A lower bound from overlapping impurity models for a wheel with 8 spokes in the Hubbard model

The nine sites have one orbital each, and the 16 bonds are 1–2–…–9, 1–8, 1–9, 2–9, 3–9, 4–9, 5–9, 6–9 and 7–9. The Hamiltonian is H = −t Σ hᵢⱼ + U Σ nᵢ↑nᵢ↓, where hᵢⱼ = Σσ (c†ᵢσ cⱼσ + h.c.) hops along a bond. Here t = −1 and U = 2, so energies are in units of |t|.

We bound E₀, the lowest energy of this finite lattice model with 11 electrons, by writing H as small impurity models plus free electrons.

Bounds are rounded outwards (lower ones down, upper ones up). Gaps and their percentages come from the printed numbers.

The one-electron levels are −2 (twice), −1.414 (twice), 0 (twice), 1.414 (twice) and 4, so 11 free electrons leave an open shell, with three in the two orbitals at 0. The best determinant found gives −7.052 and a Lanczos vector of spin 1/2 over 10,584 determinants gives E₀ ≤ −7.412. The difference, 0.360, serves as the correlation energy.

Let P be the spin-summed density matrix of free electrons at a temperature τ. For τ = 0.1, the best of seven tried for single sites, the chemical potential is 0.11 and the occupations, each rounded from its full value, are over 1.99 (×4), 1.50 (×2) and under 0.01 (×3). In P, site i is tied to just one other orbital, its bath fᵢ ∝ Σ Pᵢⱼcⱼ over j ≠ i. Since 2n↑n↓ = (n − 1)² + (n − 1), we take from H, for each site, the two-orbital piece (nᵢ − 1)² − vΣσ(c†ᵢσfᵢσ + h.c.) + a(nᵢ − 1) + b(Σσ f†ᵢσfᵢσ − 1), with fᵢ normalized. What remains has no interaction, and the lowest energies of all the parts add up to a lower bound, although the fᵢ overlap. A piece's lowest energy is taken over all electron numbers. Below, fᵢ is row i of 100P, rounded and without its smallest entries, for the first of the equivalent sites; v, a and b are tuned; and the slack is the piece's mean in the symmetry-averaged trial state less its bound.

sites | fᵢ ∝ | v | a | b | energy ≥ | slack
1, 2, 3, 4, 5, 6, 7, 8 | −52c₂ − 52c₈ − 33c₉ + 21c₅ + 19c₄ + 19c₆ − 4c₃ − 4c₇ | 0.3 | −0.38 | 0.22 | −0.3372 | 0.111
9 | −33c₁ − 33c₂ − 33c₃ − 33c₄ − 33c₅ − 33c₆ − 33c₇ − 33c₈ | 2.37 | −0.8 | 1.39 | −4.6641 | 0.059

The 9 pieces add up to at least −7.3617. H's one-body matrix less theirs has eigenvalues e = −1.2580, −0.6713 (twice), 0.5420 (twice), 0.5460, 0.5519 and 0.5543 (twice), and the remainder is Σ e(n − 1) over those orbitals, plus (U/2)(11 − 9) = 2. With 11 electrons Σ e(n − 1) is at least −3.178, so E₀ ≥ 2 − 3.178 − 7.3617 = −8.5397. The 9 pieces' slacks add up to 0.947, which is 84% of the 1.1277 between this and the upper bound.

With P unrounded, τ sets how far the baths reach. A piece can also be a bond with its baths (orthogonalized to it and each other), any one-body terms and tuned shares of U. Each bound is found and verified in about 0.2 s for sites and 0.5 s for bonds, and gaps are shares of the correlation energy.

τ | neighbours' share of Σ Pᵢⱼ², i ≠ j | E₀ ≥ from 9 sites | gap | E₀ ≥ from 16 bonds | gap
0.1 | 87% | −8.486 | 298% | −8.127 | 199%
0.2 | 87% | −8.488 | 299% | −8.127 | 199%
0.3 | 88% | −8.505 | 304% | −8.128 | 199%
0.5 | 92% | −8.581 | 325% | −8.127 | 199%
0.7 | 95% | −8.618 | 335% | −8.140 | 202%
1 | 98% | −8.740 | 369% | −8.156 | 207%
2 | 99.8% | −8.871 | 405% | −8.182 | 214%

At τ = 0.1, the 36 connected triples with their baths (up to six orbitals, 37 s) give E₀ ≥ −7.693, a gap of 78%. Without baths, the bounds and gaps are −9.658 (624%) for sites, −9.311 (528%) for bonds, −8.784 (381%) for triples and −8.495 (301%) for connected sets of four. At best, −7.693 ≤ E₀ ≤ −7.412. At other U, the best of those temperatures give:

U | best determinant | E₀ ≤ | τ | E₀ ≥ from sites | gap | τ | E₀ ≥ from bonds | gap
0.5 | −11.9935 | −12.0173 | 0.1 | −12.2945 | 1165% | 0.1 | −12.1843 | 702%
1 | −10.337 | −10.431 | 0.1 | −10.944 | 546% | 0.1 | −10.760 | 350%
4 | −0.757 | −1.901 | 0.5 | −3.601 | 149% | 1 | −2.916 | 89%
8 | 9.491 | 7.771 | 0.7 | 5.376 | 139% | 1 | 6.369 | 82%